Hydrogen at the focus of a hard half spheroid

Let r₁ and r₂ be the distances from z = −3 and z = 3 on the axis. An electron is kept to r₁ + r₂ < 18 and z > 0, with ψ = 0 on the boundary and H = −½∇² − 1/r₂, in atomic units. Enclose E, the lowest level with L_z = 1, in the 3D continuum.

Bounds are rounded outwards (lower ones down, upper ones up), as are the least and greatest ratios before they are added. Gaps come from the printed numbers.

Removing the wall gives E ≥ −1/8. The ball of radius 3 about the nucleus fits inside, so a local-energy bound in it gives E ≤ 0.4813. The ball of radius 9 contains the cavity, so a local-energy bound in it gives E ≥ −0.1138.

With ξ, η = (r₁ ± r₂)/6 and ψ = (x + iy) f(ξ)g(η), 2r₁r₂(H − ε)ψ/ψ = α(ξ) + β(η), where
  αf = (1 − ξ²)f″ − 4ξf′ − (18εξ² + 6ξ)f,
  βg = (η² − 1)g″ + 4ηg′ + (18εη² − 6η)g.
For positive f and g that vanish at the wall, min α + min β ≥ 0 proves E ≥ ε, and max α + max β ≤ 0 proves E ≤ ε, since (H − ε)ψ/ψ then has one sign (Barta). Put ξ = 1 + 2t in f and η = 1 − t in g, with derivatives in t from now on. When a quotient's numerator and denominator are expanded in t^j(1 − t)^(n − j), it is a weighted mean of the ratios of their coefficients.

At ε = −0.08:
  αf = −(t + t²)f″ − (2 + 4t)f′ − (4.56 + 6.24t − 5.76t²)f, and a finite α needs f″(1) = −3f′(1),
  f = (1 − t)(42 − 71t + 56t² − 23t³ + 4t⁴) = 42 − 113t + 127t² − 79t³ + 27t⁴ − 4t⁵,
  α = (34.48 − 22.32t + 23.6t² − 177.52t³ + 287.84t⁴ − 157.44t⁵ + 23.04t⁶)/(42 − 71t + 56t² − 23t³ + 4t⁴),
  with ratios 34.48/42 ≈ 0.821, 184.56/181 ≈ 1.020, 429.2/331 ≈ 1.297, 383.28/331 ≈ 1.158, 190.88/191 ≈ 0.999, 75.36/60 ≈ 1.256, 11.68/8 ≈ 1.460.
  βg = −(2t − t²)g″ − (4 − 4t)g′ − (7.44 − 8.88t + 1.44t²)g, and a finite β needs g″(1) = 0,
  g = (1 − t)(3 − 2t + t²) = 3 − 5t + 3t² − t³,
  β = (−2.32 + 5.52t − 11.52t² + 11.76t³ − 1.44t⁴)/(3 − 2t + t²),
  with ratios −2.32/3 ≈ −0.773, −3.76/10 ≈ −0.376, −8.88/13 ≈ −0.683, −4/8 ≈ −0.500, 2/2 ≈ 1.000.
Since 0.82 − 0.78 > 0, E ≥ −0.08.

At ε = −0.06:
  αf = −(t + t²)f″ − (2 + 4t)f′ − (4.92 + 7.68t − 4.32t²)f,
  f = (1 − t)(19 − 29t + 20t² − 7t³ + t⁴) = 19 − 48t + 49t² − 27t³ + 8t⁴ − t⁵,
  α = (2.52 − 9.24t + 34.4t² − 90.44t³ + 95.24t⁴ − 37.92t⁵ + 4.32t⁶)/(19 − 29t + 20t² − 7t³ + t⁴),
  with ratios 2.52/19 ≈ 0.1326, 5.88/85 ≈ 0.0692, 26/160 ≈ 0.1625, 5.16/163 ≈ 0.0317, −24.28/95 ≈ −0.2556, −12.24/30 ≈ −0.4080, −1.12/4 ≈ −0.2800.
  βg = −(2t − t²)g″ − (4 − 4t)g′ − (7.08 − 8.16t + 1.08t²)g,
  g = (1 − t)(11 − 8t + 5t² − 2t³ + t⁴) = 11 − 19t + 13t² − 7t³ + 3t⁴ − t⁵,
  β = (−1.88 − 9.6t + 29.44t² − 40.4t³ + 11.2t⁴ + 10.32t⁵ − 1.08t⁶)/(11 − 8t + 5t² − 2t³ + t⁴),
  with ratios −1.88/11 ≈ −0.1709, −20.88/58 ≈ −0.3600, −46.76/130 ≈ −0.3597, −56.24/158 ≈ −0.3559, −57.56/110 ≈ −0.5233, −30/42 ≈ −0.7143, −2/7 ≈ −0.2857.
Since 0.163 − 0.170 < 0, E ≤ −0.06.

Polynomials fitted to flatten α and β do better, and are checked exactly. Numerical solutions guide the fits and each ε. The ranges are taken at ε ≈ E, and gaps are relative to the free level's binding 1/8. Degrees 2 and 3 gave no enclosure.
degree | range of α | range of β | lower | upper | relative gap | seconds
4 | 0.46 | 0.53 | −0.100 | −0.055 | 0.36 | 0.2
6 | 0.011 | 0.025 | −0.06753 | −0.06664 | 0.0071 | 0.1
8 | 8.5e-4 | 0.0012 | −0.067136 | −0.067085 | 4.1e-4 | 0.1
11 | 5.6e-6 | 1.0e-5 | −0.06711101 | −0.06711060 | 3.3e-6 | 0.1
15 | 6.4e-9 | 1.6e-8 | −0.06711080658 | −0.06711080601 | 4.6e-9 | 0.2
α and β approach the separation constants 0.4135 and −0.4135 (uncertified).

Varying the wall's ξ:
wall's ξ | lower | upper
2.4 | −0.00429 | −0.00428
3 | −0.06712 | −0.06711
3.8 | −0.09204 | −0.09203
4.6 | −0.09886 | −0.09885